Three-index conditions on a few orbitals: singlet thioformaldehyde (H₂CS), (12e, 10o)

The model geometry, chosen for the singlet, is planar C2v, with these bond lengths in Å: C–S 1.61; each C–H 1.10. Angle: H1–C–H2 115°. H is the Coulomb Hamiltonian of 12 electrons in the 10 natural orbitals of a ¹A₁ CASSCF/def2-SVP solution, with 6 inner orbitals (4 a₁, 1 b₁, 1 b₂) kept full. This finite model is defined by its integrals in double precision, and its lower bounds say nothing about the continuum.

Orbitals (C2v labels; main atomic weights):
1 (b₂): S 3p
2 (a₁): on S; S 3s 87%
3 (a₁): σ(C–S, C–H); C 2s 46%, H 1s 38%
4 (b₂): σ(C–H); C 2p 55%, H 1s 44%
5 (a₁): σ(C–S); S 3p 48%, C 2p 41%
6 (b₁): π(C–S); S 3p 56%, C 2p 43%
7 (b₁): π*(C–S); C 2p 56%, S 3p 43%
8 (a₁): σ*(C–S); S 3p 40%, C 2s 27%, C 2p 16%
9 (b₂): σ*(C–H); H 1s 54%, C 2p 40%
10 (a₁): σ*(C–H); H 1s 51%, C 2p 22%

The determinant Φ with occupations |2222220000⟩ lies at −436.3648 hartree. E is H's lowest singlet eigenvalue, in millihartree (mEh) from there, and −E will be called the correlation energy. On which orbitals must T1 and T2′ be imposed to mend the DQG lower bound?

Energy bounds are rounded outwards (lower ones down, upper ones up). The gaps and percentages that follow come from the printed numbers.

⟨H⟩ is linear in the one- and two-electron density matrices (the moments), so its minimum under conditions that every state obeys is a lower bound, here certified in interval arithmetic. The minimizing moments are called the optimum. With annihilators a, occupations n = a†a and their total N, ⟨B†B⟩ ≥ 0 for any linear combination B of monomials aa (D), a†a† (Q) or a†a (G). For aaa (T1) or a†aa (T2), the three-electron terms cancel in ⟨B†B + BB†⟩ ≥ 0. T2′ is ⟨B†B + CC†⟩ ≥ 0, where C is of type a†aa and B adds single annihilators to it. The moments are spin-invariant, and obey the sum rules ⟨X(N − 12)⟩ = ⟨XS_z⟩ = 0 for X = 1 or a†a.

Full CI (3,644 ¹A₁ functions) gives a state Ψ with the leading weights |2222220000⟩ 0.921, |2222202000⟩ 0.032, |2222111100⟩ 0.010, |2211220011⟩ 0.0047, |2220220020⟩ 0.0040, |2222020200⟩ 0.0032 and occupations 1.998, 1.997, 1.980, 1.976, 1.972, 1.914, 0.090, 0.029, 0.023, 0.022. Ψ proves E ≤ −110.329 and is numerically exact, so a lower bound's gap to that is its own slack. DQG gives E ≥ −129.13 in 0.5 s, a gap of 18.801 mEh, or 17% of the correlation energy.

Restricted to k orbitals, T1 and T2′ are matrices with one row for each operator, or k(2k² − k + 1) spin-adapted rows. The DQG optimum, with (uncertified) occupations 1.991, 1.995, 1.972, 1.972, 1.968, 1.903, 0.110, 0.034, 0.027, 0.027, violates them by over 10⁻⁵ on 4 of the 45 pairs, 59 of the 120 triples and 175 of the 210 quadruples of orbitals. An eigenvalue is the least value of a condition's mean square over B with coefficients of norm 1. Each line below adds the conditions on one of the most violated sets to DQG, or on all sets of a size at once, as separate matrices.
orbitals | rows | lowest eigenvalue | E ≥ | DQG gap closed
{3,9} | 14 | −0.0022 | −129.08 | 0.3%
{4,8} | 14 | −0.0015 | −129.12 | 0.1%
{3,6,9} | 48 | −0.0030 | −129.02 | 0.6%
{3,4,7} | 48 | −0.0030 | −129.02 | 0.6%
{3,6,10} | 48 | −0.0030 | −129.02 | 0.6%
{3,5,8,10} | 116 | −0.0080 | −127.45 | 8.9%
{3,6,7,10} | 116 | −0.0055 | −128.77 | 1.9%
{4,6,7,9} | 116 | −0.0052 | −128.75 | 2.0%
{3,5,6,9} | 116 | −0.0043 | −128.94 | 1.0%
all pairs | 630 | – | −129.07 | 0.3%
all triples | 5760 | – | −128.37 | 4.0%

Now grow the best of those quadruples, 3 [σ(C–S, C–H)], 5 [σ(C–S)], 8 [σ*(C–S)] and 10 [σ*(C–H)], by adding each time the orbital that exposes the lowest eigenvalue. The DQG optimum violates T1 on the set. Take B₁ = a₅↑a₃↓a₃↑, B₂ = a₁₀↓a₁₀↑a₅↑ and B₃ = a₁₀↓a₈↑a₅↑ (braces are anticommutators).
rounded mean of | Ψ | DQG
{B₁†, B₁} = n₃↑n₃↓n₅↑ + (1−n₃↑)(1−n₃↓)(1−n₅↑) = 1 − n₃↑ − n₃↓ − n₅↑ + n₃↑n₃↓ + n₃↑n₅↑ + n₃↓n₅↑ | 0.9718 | 0.9785
{B₂†, B₂} = n₅↑n₁₀↑n₁₀↓ + (1−n₅↑)(1−n₁₀↑)(1−n₁₀↓) | 0.0145 | 0.0134
{B₃†, B₃} = n₅↑n₈↑n₁₀↓ + (1−n₅↑)(1−n₈↑)(1−n₁₀↓) | 0.0026 | 0.0009
{B₁†, B₂} = [n₅↑ + (1−n₅↑)]a†₃↑a†₃↓a₁₀↓a₁₀↑ = a†₃↑a†₃↓a₁₀↓a₁₀↑ | −0.0431 | −0.0594
{B₁†, B₃} = [n₅↑ + (1−n₅↑)]a†₃↑a†₃↓a₁₀↓a₈↑ = a†₃↑a†₃↓a₁₀↓a₈↑ | 0.0108 | −0.0164
{B₂†, B₃} = [n₅↑n₁₀↓ − (1−n₅↑)(1−n₁₀↓)]a†₁₀↑a₈↑ = −(1 − n₅↑ − n₁₀↓)a†₁₀↑a₈↑ | −0.0042 | −0.0044
For B = B₁ + 6B₂ + 14B₃, the last column gives ⟨B†B + BB†⟩ = 0.9785 + 36×0.0134 + 196×0.0009 − 12×0.0594 − 28×0.0164 − 168×0.0044 = −0.2739, against 1.0830 in Ψ.
The DQG optimum violates T2′ on the set. Take B₁ = a†₁₀↓a₅↑a₃↑, B₂ = a†₃↓a₁₀↑a₃↑ and B₃ = a†₃↓a₈↑a₅↑.
rounded mean of | Ψ | DQG
{B₁†, B₁} = n₃↑n₅↑(1−n₁₀↓) + (1−n₃↑)(1−n₅↑)n₁₀↓ = n₁₀↓ + n₃↑n₅↑ − n₃↑n₁₀↓ − n₅↑n₁₀↓ | 0.9716 | 0.9775
{B₂†, B₂} = n₃↑(1−n₃↓)n₁₀↑ + (1−n₃↑)n₃↓(1−n₁₀↑) | 0.0050 | 0.0021
{B₃†, B₃} = (1−n₃↓)n₅↑n₈↑ + n₃↓(1−n₅↑)(1−n₈↑) | 0.0034 | 0.0018
{B₁†, B₂} = [n₃↑ + (1−n₃↑)]a†₃↓a†₅↑a₁₀↓a₁₀↑ = a†₃↓a†₅↑a₁₀↓a₁₀↑ | −0.0245 | −0.0346
{B₁†, B₃} = [n₅↑ + (1−n₅↑)]a†₃↑a†₃↓a₁₀↓a₈↑ = a†₃↑a†₃↓a₁₀↓a₈↑ | 0.0108 | −0.0164
{B₂†, B₃} = [(1−n₃↓) + n₃↓]a†₃↑a†₁₀↑a₈↑a₅↑ = a†₃↑a†₁₀↑a₈↑a₅↑ | −0.0016 | −0.0020
For B = B₁ + 13B₂ + 12B₃, the last column gives ⟨B†B + BB†⟩ = 0.9775 + 169×0.0021 + 144×0.0018 − 26×0.0346 − 24×0.0164 − 312×0.0020 = −0.3256, against 1.4292 in Ψ. With 116 rows on {3,5,8,10} (0.4 s), E ≥ −127.45: 8.9% of the DQG gap is closed.

Adding orbital 1, 2, 4, 6, 7 or 9 would expose an eigenvalue of −0.00058, −0.0020, −0.0038, −0.0028, −0.0019 or −0.0032, so 4 [σ(C–H)] is next. The previous optimum violates T1 on the enlarged set. Take B₁ = a₁₀↑a₅↑a₄↑ and B₂ = a₁₀↑a₄↑a₃↑.
rounded mean of | Ψ | optimum
{B₁†, B₁} = n₄↑n₅↑n₁₀↑ + (1−n₄↑)(1−n₅↑)(1−n₁₀↑) = 1 − n₄↑ − n₅↑ − n₁₀↑ + n₄↑n₅↑ + n₄↑n₁₀↑ + n₅↑n₁₀↑ | 0.0054 | 0.0059
{B₂†, B₂} = n₃↑n₄↑n₁₀↑ + (1−n₃↑)(1−n₄↑)(1−n₁₀↑) | 0.0028 | 0.0027
{B₁†, B₂} = −[n₄↑n₁₀↑ − (1−n₄↑)(1−n₁₀↑)]a†₅↑a₃↑ = (1 − n₄↑ − n₁₀↑)a†₅↑a₃↑ | −0.0031 | −0.0050
In the last column the cross term's size exceeds the Cauchy–Schwarz limit √(0.0059×0.0027) = 0.0040. For B = B₁ + B₂, ⟨B†B + BB†⟩ = 0.0059 + 0.0027 − 2×0.0050 = −0.0014, against 0.0020 in Ψ.
The previous optimum violates T2′ on the enlarged set. Take B₁ = a†₃↓a₅↑a₄↑, B₂ = a†₄↓a₅↑a₃↑ and B₃ = a†₃↓a₄↑a₃↑.
rounded mean of | Ψ | optimum
{B₁†, B₁} = (1−n₃↓)n₄↑n₅↑ + n₃↓(1−n₄↑)(1−n₅↑) = n₃↓ − n₃↓n₄↑ − n₃↓n₅↑ + n₄↑n₅↑ | 0.0056 | 0.0059
{B₂†, B₂} = n₃↑(1−n₄↓)n₅↑ + (1−n₃↑)n₄↓(1−n₅↑) | 0.0076 | 0.0045
{B₃†, B₃} = n₃↑(1−n₃↓)n₄↑ + (1−n₃↑)n₃↓(1−n₄↑) | 0.0032 | 0.0013
{B₁†, B₂} = −[n₅↑ + (1−n₅↑)]a†₄↑a†₄↓a₃↓a₃↑ = −a†₄↑a†₄↓a₃↓a₃↑ | −0.0037 | −0.0053
{B₁†, B₃} = −[(1−n₃↓)n₄↑ − n₃↓(1−n₄↑)]a†₅↑a₃↑ = (n₃↓ − n₄↑)a†₅↑a₃↑ | −0.0007 | −0.0021
{B₂†, B₃} = [n₃↑ + (1−n₃↑)]a†₃↓a†₅↑a₄↓a₄↑ = a†₃↓a†₅↑a₄↓a₄↑ | 0.0009 | 0.0000
For B = B₁ + B₂ + B₃, the last column gives ⟨B†B + BB†⟩ = 0.0059 + 0.0045 + 0.0013 − 2×0.0053 − 2×0.0021 + 2×0.0000 = −0.0031, against 0.0094 in Ψ. With 230 rows on {3,4,5,8,10} (0.6 s), E ≥ −126.55: 14% of the DQG gap is closed.

Adding orbital 1, 2, 6, 7 or 9 would expose an eigenvalue of −0.0023, −0.0024, −0.0036, −0.0029 or −0.0062, so 9 [σ*(C–H)] is next. The previous optimum violates T1 on the enlarged set. Take B₁ = a₉↑a₈↑a₄↑ and B₂ = a₁₀↑a₉↑a₄↑.
rounded mean of | Ψ | optimum
{B₁†, B₁} = n₄↑n₈↑n₉↑ + (1−n₄↑)(1−n₈↑)(1−n₉↑) = 1 − n₄↑ − n₈↑ − n₉↑ + n₄↑n₈↑ + n₄↑n₉↑ + n₈↑n₉↑ | 0.0032 | 0.0040
{B₂†, B₂} = n₄↑n₉↑n₁₀↑ + (1−n₄↑)(1−n₉↑)(1−n₁₀↑) | 0.0009 | −0.0001
{B₁†, B₂} = −[n₄↑n₉↑ − (1−n₄↑)(1−n₉↑)]a†₈↑a₁₀↑ = (1 − n₄↑ − n₉↑)a†₈↑a₁₀↑ | −0.0011 | −0.0018
The last column's −0.0001 for B₂ is already impossible, and the cross term makes it worse. For B = B₁ + 2B₂, ⟨B†B + BB†⟩ = 0.0040 − 4×0.0001 − 4×0.0018 = −0.0036, against 0.0024 in Ψ.
The previous optimum violates T2′ on the enlarged set. Take B₁ = a†₁₀↓a₉↑a₃↑, B₂ = a†₁₀↓a₉↑a₅↑ and B₃ = a†₉↓a₉↑a₄↑.
rounded mean of | Ψ | optimum
{B₁†, B₁} = n₃↑n₉↑(1−n₁₀↓) + (1−n₃↑)(1−n₉↑)n₁₀↓ = n₁₀↓ + n₃↑n₉↑ − n₃↑n₁₀↓ − n₉↑n₁₀↓ | 0.0099 | 0.0103
{B₂†, B₂} = n₅↑n₉↑(1−n₁₀↓) + (1−n₅↑)(1−n₉↑)n₁₀↓ | 0.0085 | 0.0077
{B₃†, B₃} = n₄↑n₉↑(1−n₉↓) + (1−n₄↑)(1−n₉↑)n₉↓ | 0.0040 | 0.0017
{B₁†, B₂} = [n₉↑(1−n₁₀↓) − (1−n₉↑)n₁₀↓]a†₃↑a₅↑ = (n₉↑ − n₁₀↓)a†₃↑a₅↑ | −0.0014 | −0.0022
{B₁†, B₃} = −[n₉↑ + (1−n₉↑)]a†₃↑a†₉↓a₁₀↓a₄↑ = −a†₃↑a†₉↓a₁₀↓a₄↑ | 0.0040 | 0.0042
{B₂†, B₃} = −[n₉↑ + (1−n₉↑)]a†₅↑a†₉↓a₁₀↓a₄↑ = −a†₅↑a†₉↓a₁₀↓a₄↑ | −0.0022 | −0.0034
For B = B₁ − B₂ − 3B₃, the last column gives ⟨B†B + BB†⟩ = 0.0103 + 0.0077 + 9×0.0017 + 2×0.0022 − 6×0.0042 − 6×0.0034 = −0.0079, against 0.0200 in Ψ. With 402 rows on {3,4,5,8,9,10} (0.8 s), E ≥ −122.33: 36% of the DQG gap is closed.

Adding orbital 1, 2, 6 or 7 would expose an eigenvalue of −0.0032, −0.0024, −0.0025 or −0.0017, so 1 [S 3p] is next. With 644 rows on {1,3,4,5,8,9,10} (1.7 s), E ≥ −120.16: 48% of the DQG gap is closed.

Adding orbital 2, 6 or 7 would expose an eigenvalue of −0.0029, −0.0026 or −0.0026, so 2 [on S] is next. With 968 rows on {1,2,3,4,5,8,9,10} (4.6 s), E ≥ −118.25: 58% of the DQG gap is closed.

Adding orbital 6 or 7 would expose an eigenvalue of −0.0026 or −0.0027, so 7 [π*(C–S)] is next. With 1,386 rows on {1,2,3,4,5,7,8,9,10} (6.5 s), E ≥ −116.83: 65% of the DQG gap is closed.

Orbital 6 [π(C–S)] comes last. With 1,910 rows on {1,2,3,4,5,6,7,8,9,10} (9.2 s), E ≥ −110.860: 97% of the DQG gap is closed, and 0.531 mEh (0.48% of the correlation energy) is left.

Leaving one orbital out loses part of the full gain, from DQG to T1 and T2′ on all orbitals:
orbital | occupation in Ψ | E ≥ | share of the full gain lost
1 [S 3p] | 1.998 | −114.86 | 22%
2 [on S] | 1.997 | −114.61 | 21%
3 [σ(C–S, C–H)] | 1.980 | −121.71 | 59%
4 [σ(C–H)] | 1.976 | −118.08 | 40%
5 [σ(C–S)] | 1.972 | −119.07 | 45%
6 [π(C–S)] | 1.914 | −116.83 | 33%
7 [π*(C–S)] | 0.090 | −116.86 | 33%
8 [σ*(C–S)] | 0.029 | −119.52 | 47%
9 [σ*(C–H)] | 0.023 | −118.64 | 43%
10 [σ*(C–H)] | 0.022 | −120.34 | 52%

So 8 of the 10 orbitals, with 51% of the rows, bring 60% of what all 10 gain.